Lower bounds from spin-reflection positivity for a 2×3 ladder in the attractive Hubbard model

The six sites have one orbital each, and the seven bonds are 1–2–3, 4–5–6, 1–4, 2–5 and 3–6. The Hamiltonian is H = −t Σ hᵢⱼ + U Σ nᵢ↑nᵢ↓, where hᵢⱼ = Σσ (c†ᵢσ cⱼσ + h.c.) hops along a bond. Here t = 1 and U = −1, so energies are in units of t.

E(N) is the lowest energy of this finite lattice model with N electrons. We certify E(6) and its even neighbours.

Bounds are rounded outwards (lower ones down, upper ones up), unless marked ≈. Differences and percentages come from the printed numbers.

Every multiplet of 6 electrons has a state with three of each spin. Its amplitudes form a 20×20 matrix W, indexed by the up and down occupations a and b. H acts as L(W) = TW + WT + D∘W, where T is the one-body operator for three spinless fermions, ∘ multiplies entries and D(a, b) = −a·b. So D is minus a Gram matrix.

Replacing a Hermitian W by |W| can't raise that term and changes no other, so some lowest state has W₀ ⪰ 0 (Lieb). If W ≻ 0 and L(W) ⪰ eW, then E(6) tr(W₀W) = tr(W₀L(W)) ≥ e tr(W₀W). This matrix form of Barta's bound needs only 20×20 factorizations for 400 amplitudes. The one-electron levels are ±2.414, ±1 and ±0.414. W = 1 has L(W) = 2T − 3, so the lowest three give e ≈ 2×(−3.828) − 3 = −10.656. The best determinant found gives −9.15685 and a converged Lanczos vector −9.28186. Errors below are measured from the latter, as shares of the correlation energy between the two, 0.12501.

The matrix exp(−βT) is a number-projected BCS state, and multiplying its entries by exp(−gD), a Gutzwiller factor, keeps it positive. With tr W² = 1 and δ = 10⁻⁷ added to the diagonal, the largest e and the Rayleigh quotient bracket E(6) (a dash is below −100):

β | g = 0 | g = 0.05 | g = 0.1 | g = 0.2 | g = 0.3
0.3 | [−9.90, −6.9] | [−9.93, −6.7] | [−9.95, −6.6] | [−10.00, −6.4] | [−10.04, −6.1]
0.5 | [−9.66, −8.0] | [−9.68, −7.9] | [−9.71, −7.8] | [−9.76, −7.6] | [−9.82, −7.4]
0.7 | [−9.62, −8.64] | [−9.55, −8.58] | [−9.56, −8.51] | [−9.61, −8.33] | [−9.67, −8.1]
1.5 | [–, −9.16] | [−23, −9.184] | [−11.0, −9.190] | [−9.376, −9.15] | [−9.44, −9.07]
3 | [–, −9.184] | [−38, −9.227] | [−20, −9.256] | [−12.0, −9.2719] | [−10.08, −9.233]
10 | [–, −9.15] | [−60, −9.203] | [−44, −9.235] | [−55, −9.259] | [−64, −9.229]

The best lower bound here, at β = 1.5 and g = 0.2, errs by 75%, and the best upper bound, at β = 3 and g = 0.2, by 8.0%. The latter state's own lower bound is worse than that of W = 1. Lanczos vectors grown from W = 1 needn't be positive, so δ is tuned for their lower bounds.

steps | least eigenvalue of W | δ | E(6) ≥ | error | E(6) ≤ | error
4 | −0.03 | 0.1 | −9.55 | 214% | −8.756 | 421%
8 | −0.002 | 0.03 | −9.354 | 58% | −9.2769 | 4.0%
12 | 6×10⁻⁴ | 0.003 | −9.2867 | 3.9% | −9.28185 | 0.0080%

After 30 Lanczos steps, W's eigenvalues begin 0.981, 0.148, 0.086, 0.065 and 0.038. With δ = 10⁻⁷ it proves −9.28187 ≤ E(6) ≤ −9.28186, in <0.01 s. Other sectors go the same way.

N | size of W | free electrons | E(N) ≥ | E(N) ≤ | E(N) − E(N − 2)
2 | 6 | −4.828 | −5.0501 | −5.0500 | –
4 | 15 | −6.828 | −7.6157 | −7.6156 | [−2.5657, −2.5655]
6 | 20 | −7.656 | −9.2819 | −9.2818 | [−1.6663, −1.6661]
8 | 15 | −6.828 | −9.6157 | −9.6156 | [−0.3339, −0.3337]
10 | 6 | −4.828 | −9.0501 | −9.0500 | [0.5655, 0.5657]

So at N = 6 the next pair costs 1.3322 to 1.3326 more than the last, against 1.656 for free electrons.